Critical couplings of the finite-range well (1 − r)²(1 + 2r) in two dimensions, from Birman–Schwinger traces

In the continuum in two dimensions, H = −∇² − g v(r) (ħ = 1, mass ½), with v(r) = (1 − r)²(1 + 2r) for r < 1 and v = 0 beyond. Bound states with |m| = 1 appear at couplings g₁ < g₂ < …. Bound the first two from the sums Tₙ = Σⱼ gⱼ⁻ⁿ, then repeat for |m| = 2 and for |m| = 3.

Bounds are rounded outwards (lower ones down, upper ones up). Percentages come from the printed numbers.

At zero energy the radial function is r f, with f″ + 3f′/r = −g v f and f(0) = 1. It joins 1/r at r = 1 when the Jost function D(g) = f(1) + f′(1)/2 vanishes. In f = Σ(−g)ⁿfₙ, with f₀ = 1, the step from v fₙ to fₙ₊₁ turns r^p into r^(p+2)/((p + 2)(p + 4)). With D = Σ(−g)ⁿdₙ, so that dₙ₊₁ = ∫₀¹ r v fₙ dr/2:

v f₀ = 1 − 3r² + 2r³
f₁ = r²/8 − r⁴/8 + 2r⁵/35
d₁ = 1/4 − 3/8 + 1/5 = 3/40 = 0.075
v f₁ = r²/8 − r⁴/2 + 43r⁵/140 + 3r⁶/8 − 59r⁷/140 + 4r⁸/35
f₂ = r⁴/192 − r⁶/96 + 43r⁷/8820 + 3r⁸/640 − 59r⁹/13860 + r¹⁰/1050
d₂ = 1/64 − 1/24 + 43/1960 + 3/128 − 59/2520 + 1/175 = 2309/1411200 ≈ 0.001636196
d₃ ≈ 0.00001673825, d₄ ≈ 9.895459×10⁻⁸, d₅ ≈ 3.804948×10⁻¹⁰, d₆ ≈ 1.026915×10⁻¹²

Decimals are shown rounded, and later steps use unrounded values. D is the determinant Π(1 − g/gⱼ) of a positive kernel, so T₁ = d₁, T₂ = d₁T₁ − 2d₂, and so on by Newton's identities:

T₂ = 9/1600 − 2309/705600 = 83/35280 ≈ 0.002352608
T₃ = 83/470400 − 2309/18816000 + 3344027/66594528000 ≈ 0.0001039456
T₄ ≈ 7.7959207×10⁻⁶ − 3.8493277×10⁻⁶ + 1.2553685×10⁻⁶ − 3.958184×10⁻⁷ ≈ 4.806143×10⁻⁶
T₅ ≈ 2.242447×10⁻⁷, T₆ ≈ 1.048400×10⁻⁸

Positivity means Tₙ^(−1/n) < g₁ < Tₙ₋₁/Tₙ. By Bonferroni's inequalities, the first zero of D cut off at order n is a lower bound for odd n and an upper one for even n. A validated node count gives 21.375985 < g₁ < 21.375986, and brackets give each printed bound's relative error, from the middle of that interval.

n | Tₙ^(−1/n) | Tₙ₋₁/Tₙ | zero at order n
1 | 13.3 (38%) | none | 13.3 (38%)
2 | 20.61 (3.6%) | 31.9 (49%) | none
3 | 21.26 (0.54%) | 22.7 (6.2%) | 20.70 (3.2%)
4 | 21.357 (0.089%) | 21.63 (1.2%) | 21.443 (0.31%)
5 | 21.3725 (0.016%) | 21.433 (0.27%) | 21.3721 (0.018%)
6 | 21.37529 (0.0033%) | 21.390 (0.066%) | 21.37616 (0.00082%)

Four traces also define a 2×2 Ritz problem, (T₁ − gT₂)(T₃ − gT₄) = (T₂ − gT₃)², or g² − 230.7827g + 4501.788 = 0. Its roots G₁ ≈ 21.5118 and G₂ ≈ 209.27 give g₁ ≤ 21.52, 1.8 times closer than T₃/T₄, and g₂ ≤ 210. Taking G₂⁻⁴ ≈ 5.21×10⁻¹⁰ out of T₄ raises that trace's bound from 21.35752 to g₁ ≥ 21.35809, which removes 3.1% of its error. Taking G₁⁻² ≈ 0.0021610 out of T₂ gives g₂ ≥ 72.2, which is 19% below the node count's g₂ ≈ 88.987.

For |m| = 2, the divisor is (p + 2)(p + 6) and D = f(1) + f′(1)/4:
v f₀ = 1 − 3r² + 2r³
f₁ = r²/12 − 3r⁴/32 + 2r⁵/45
d₁ = 1/8 − 3/16 + 1/10 = 3/80 = 0.0375
v f₁ = r²/12 − 11r⁴/32 + 19r⁵/90 + 9r⁶/32 − 77r⁷/240 + 4r⁸/45
f₂ = r⁴/384 − 11r⁶/1920 + 19r⁷/6930 + 3r⁸/1024 − 77r⁹/28080 + r¹⁰/1575
d₂ = 1/192 − 11/768 + 19/2520 + 9/1024 − 77/8640 + 1/450 = 2537/4838400 ≈ 0.0005243469
d₃ ≈ 3.878733×10⁻⁶, d₄ ≈ 1.779536×10⁻⁸
T₂ = 9/6400 − 2537/2419200 = 173/483840 ≈ 0.0003575562
T₃ = 173/12902400 − 2537/129024000 + 644722783/55406647296000 ≈ 5.381549×10⁻⁶
T₄ ≈ 2.0180808×10⁻⁷ − 1.8748349×10⁻⁷ + 1.4545249×10⁻⁷ − 7.118145×10⁻⁸ ≈ 8.859563×10⁻⁸
Then g² − 514.6141g + 27223.29 = 0, so 57.96 ≤ g₁ ≤ 59.9 and, from T₂, 112 ≤ g₂ ≤ 455.

For |m| = 3, the divisor is (p + 2)(p + 8) and D = f(1) + f′(1)/6:
v f₀ = 1 − 3r² + 2r³
f₁ = r²/16 − 3r⁴/40 + 2r⁵/55
d₁ = 1/12 − 1/8 + 1/15 = 1/40 = 0.025
v f₁ = r²/16 − 21r⁴/80 + 71r⁵/440 + 9r⁶/40 − 57r⁷/220 + 4r⁸/55
f₂ = r⁴/640 − 7r⁶/1920 + 71r⁷/40040 + 9r⁸/4480 − 19r⁹/9900 + r¹⁰/2200
d₂ = 1/384 − 7/960 + 71/18480 + 3/640 − 19/3960 + 1/825 = 71/277200 ≈ 0.0002561328
d₃ = 6241/4228224000, d₄ ≈ 5.504038×10⁻⁹
T₂ = 1/1600 − 71/138600 = 5/44352 ≈ 0.0001127345
T₃ = 1/354816 − 71/11088000 + 6241/1409408000 = 713/845644800 ≈ 8.431436×10⁻⁷
T₄ ≈ 2.1078590×10⁻⁸ − 2.8874995×10⁻⁸ + 3.6900836×10⁻⁸ − 2.2016152×10⁻⁸ ≈ 7.088279×10⁻⁹
Then g² − 931.4444g + 94890.02 = 0, so 108.9 ≤ g₁ ≤ 116.5 and, from T₃, 168 ≤ g₂ ≤ 816.

In these two cases node counts give g₁ ≈ 58.294 and 110.57, and g₂ ≈ 152.69 and 231.40, so g₂/g₁ goes from 4.16 to 2.62 and 2.09. Bargmann's 1/T₁ now falls short of g₁ by 54% and 64%, and T₂^(−1/2) by 9.3% and 15%. These intervals don't order the second |m| = 1 level and the first |m| = 3 level, which the node count puts at g ≈ 88.987 and 110.57.